The Hartree–Fock weight in trans-stilbene, from energy moments

trans-Stilbene, C₁₄H₁₂, has the SMILES C(=C/c1ccccc1)\c1ccccc1, whose order numbers its heavy atoms. It is held planar, with these (y, z) in Å and their images under (y, z) → (−y, −z): C1 (−0.45, −0.50), C3 (0.19, 1.94), C4 (1.28, 2.83), C5 (1.09, 4.21), C6 (−0.20, 4.74), C7 (−1.30, 3.87), C8 (−1.11, 2.50). Hydrogens lie on the outer bisectors, with C–H = 1.09 Å. Ĥ is the Coulomb Hamiltonian of 6 of its 14 valence π electrons (90 electrons in all are frozen) in 10 orbitals: π₅² π₆² π₇² of Hartree–Fock (RHF) in 6-31G, and the 7 virtual π combinations closest to the STO-3G space. Its rounded integrals define a finite-basis problem, not the continuum one. Energies are in mEh, with totals counted from E(RHF) = −536.949 Eh. The Fock levels are π₅ −338, π₆ −338, π₇ −272 (16% each on C1 and C2), π₈ 151 (16% each on C1 and C2), π₉ 237, π₁₀ 237, π₁₁ 245 (17% each on C3 and C9), π₁₂ 344 (23% each on C1 and C2), π₁₃ 462 (9% each on C3 and C9) and π₁₄ 488 (12% each on C3 and C9). Percentages are uncertified weights of orbitals on atoms and, below, of vectors in excitations i → a of the RHF determinant (only the largest are listed).

ψ is the lowest of 2500 ¹Ag states (in C₂h), with energy E₀. Bound w = |⟨Φ|ψ⟩|², for the RHF determinant Φ, from its Lanczos coefficients a_k (diagonal) and b_k, which encode its energy moments, and a sharp floor under the second level. Bounds are rounded outwards. Widths are taken from the printed bounds; other table entries, intermediate steps and diagnostics use unrounded values.

As exceptions, (V/D)², the share of the variance and the share of the slack come from the printed numbers.

The second ¹Ag level (48% π₅ → π₈), rounded down, is β = 250. A verified Cholesky factorization of Ĥ − β plus a rank-one term proves that only ψ lies below it (this step needs the whole matrix, and is not timed below). So w is Φ's whole weight below 250. These are the heaviest excitations in ψ, each with the norm V and mean energy D of its part of ĤΦ, and the first-order weight (V/D)² (all uncertified):
excitation | coupling V | energy D | (V/D)² | weight in ψ
π₅ π₆ → π₉ π₁₀ | 82 | 1090 | 0.0057 | 0.013
π₇² → π₈² | 36 | 490 | 0.0054 | 0.0037
π₆ π₇ → π₈ π₉ | 36 | 672 | 0.0029 | 0.0037
π₅ π₇ → π₈ π₁₀ | 35 | 670 | 0.0027 | 0.0035
π₆² → π₁₀² | 42 | 830 | 0.0026 | 0.0032

Their V² make up 33% of the variance, b₁² = 192.80². With a₁ = 0, Cantelli's inequality gives w ≥ 250²/(250² + 192.80²) ≈ 0.627. Next, a₂ = 912.77, so the Ritz values are 456.385 ∓ √(456.385² + 192.80²) = −39.05 and 951.82. As E₀ is below the first, averaging (Ĥ − 951.82)² in Φ gives w ≤ (192.80² + 951.82²)/990.87² ≈ 0.961 (Gauss). For the other side, the pivots of the Lanczos matrix minus β start from d₁ = −250, with d₂ = 912.77 − 250 + 192.80²/250 = 811.5. Closing the chain with a* = β + b₂²/d₂ = 250 + 359.40²/811.5 = 409.2 makes β an eigenvalue, with the levels −54, 250 and 1126 (Gauss–Radau) and the lowest eigenvector (1, −0.2803, 0.2174). No spectrum with these moments has less weight below β (Chebyshev–Markov–Stieltjes), so w ≥ 1/(1 + 0.2803² + 0.2174²) ≈ 0.888.

Repeating this for 8 steps (34 ms to find a_k and b_k), the lowest levels also enclose E₀ (Lehmann, Ritz). The last column uses the uncertified w = 0.94456:
k | a_k | b_k | d_k | a* | E₀ ≥ | E₀ ≤ | w ≥ | w ≤ | width/(1 − w)
1 | 0 | 193 | −250 | 101 | −148.7 | 0 | 0.627 | 1 | 6.7
2 | 913 | 359 | 811 | 409 | −54.1 | −39.0 | 0.888 | 0.961 | 1.3
3 | 1339 | 595 | 930 | 631 | −46.0 | −43.1 | 0.930 | 0.950 | 0.36
4 | 1671 | 644 | 1040 | 649 | −44.46 | −43.89 | 0.9412 | 0.9459 | 0.085
5 | 1945 | 899 | 1296 | 873 | −44.18 | −44.02 | 0.9436 | 0.9451 | 0.027
6 | 1895 | 796 | 1022 | 870 | −44.112 | −44.071 | 0.94429 | 0.94473 | 0.0079
7 | 1905 | 818 | 1035 | 897 | −44.096 | −44.084 | 0.94447 | 0.94462 | 0.0027
8 | 1968 | 827 | 1071 | 889 | −44.0910 | −44.0878 | 0.944529 | 0.944574 | 0.00081

At k = 3, 73% of the slack is in the lower bound, whose spectrum puts 0.031 at 250. The true second level has 1.6×10⁻⁶, and the heaviest excited levels have 0.0050 at 415 (26% π₇² → π₈²), 0.0035 at 567 (21% π₇² → π₁₁²) and 0.016 at 606 (35% π₅ π₆ → π₉ π₁₀), uncertified. Lowering β to 103 or 15 would leave w ≥ 0.892 or 0.709. Knowing E₀ = −44.09 would give Eckart's w ≥ 250/294.09 ≈ 0.850, and Gordon's w ≤ 1/(1 + (44.09/192.80)²) ≈ 0.951, and then [0.934, 0.946] at k = 2, [0.9427, 0.9448] at k = 3 and [0.94422, 0.94464] at k = 4.